Umbrella motion of the dibromochloromethyl radical

Let x measure the pyramidal distortion at C in the dibromochloromethyl radical (SMILES Cl[C](Br)Br), as mass-weighted distance from planarity along a relaxed path, in units of 2 √u Å. In cm⁻¹, on the whole line,

H = −4.21 d²/dx² + V, V = −2725.2x² + 4740.9x⁴.

V was fitted to B3LYP/def2-TZVPP energies for |x| ≤ 0.7 (rms error 8 cm⁻¹); the rounded numbers define H. Bound the lowest even and odd levels, E₀ and E₁, and their difference δ. All claims are about this model, not about experiment.

Bounds, including derived ones and any figure marked "at most", are rounded outwards (lower ones down, upper ones up). Widths, ratios and the percentage come from the printed numbers.

V has minima of −391.6 at x = ±0.536, with harmonic quantum 303.0. A tangent to V as a function of x² is an oscillator that lies under it:

V ≈ −395.1 + 12.1957x² + 4740.9(x² − 0.2887)².

Dropping the last term gives E₀ ≥ −388, from −395.1 + √(4.21·12.1957). That falls short of the best upper bound below by 97% of the zero-point energy, 142.1. The tangent at x² = 0.299 gives E₁ ≥ −360, from −423.8 + 3√(4.21·109.858).

Bazley and Fox keep part of what was dropped: R² ≥ RPR for any projector P. For that take

V = −4012.69776 + 5998.056x² + 4740.9(x² − 0.92)².

Its oscillator has states |n⟩ at −4012.69776 + 158.908(2n + 1), and R = x² − 0.92 has ⟨n|R|n⟩ = 0.01325(2n + 1) − 0.92 and ⟨n + 2|R|n⟩ = 0.01325√((n + 1)(n + 2)). The rest of V is 4740.9R². With P on the first N states of a given parity, only finitely many levels move. For N = 1, R|0⟩ = −0.9068|0⟩ + 0.01873|2⟩, so the even block is

[44.2, −80.5; −80.5, −3216.5],

with lowest eigenvalue at least −3219; the first unmoved even level is −2583. The smaller of the two bounds E₀, and is still below the tangent bound. Upper ends in the table are Ritz values in the same N + 1 states.

N | E₀ | E₁ | δ | width/final δ | time
1 | [−3219, −38] | [−2902, −31] | [−2864, 3188] | 3200 | 8 ms
2 | [−2585, −113] | [−2269, −136] | [−2156, 2449] | 2500 | 8 ms
4 | [−1327, −225] | [−1017, −234] | [−792, 1093] | 1000 | 10 ms
6 | [−254.0, −249.0] | [−247.78, −247.55] | [1.2, 6.5] | 2.8 | 10 ms
8 | [−249.558, −249.508] | [−247.659, −247.642] | [1.849, 1.916] | 0.036 | 10 ms
10 | [−249.509959, −249.509894] | [−247.643963, −247.643886] | [1.86593, 1.86608] | 8.0×10⁻⁵ | 10 ms
12 | [−249.50989684, −249.50989642] | [−247.64389022, −247.64388994] | [1.8660062, 1.8660069] | 3.8×10⁻⁷ | 10 ms

The two brackets separate at N = 6. At N = 4 the lower bound on E₀ is off by at most 1100 and the upper one by at most 25. The last row also gives E₂ in [−30.410500, −30.410494] and E₃ in [18.430806, 18.430808]. Since E₀ < V(0) = 0, the ground state of the dibromochloromethyl radical dips at planarity; the higher eigenvalues of the last row's matrices show that exactly 3 levels lie below the barrier. The splitting is 55.941 to 55.942 GHz. E₃ − E₂ is 26 times δ. The semiclassical estimate 303.0·exp(−3.793)/√(eπ) = 2.34, with the barrier integral at the harmonic level, is 1.25 times δ.

With the same V and other masses, and R chosen afresh for each:

change | kinetic coefficient | N | E₀ | δ | lower end/1.8660062
half the mass | 8.42 | 10 | [−202.894, −202.893] | [14.959, 14.960] | 8.02
a quarter of the mass | 16.84 | 10 | [−155.020, −155.019] | [62.377, 62.378] | 33.4

Gaps and ratios use the printed bounds unless stated. Intermediate decimals and uncertified values are each rounded from full precision. The final bounds are the row N = 12, and the worked block is the row N = 1.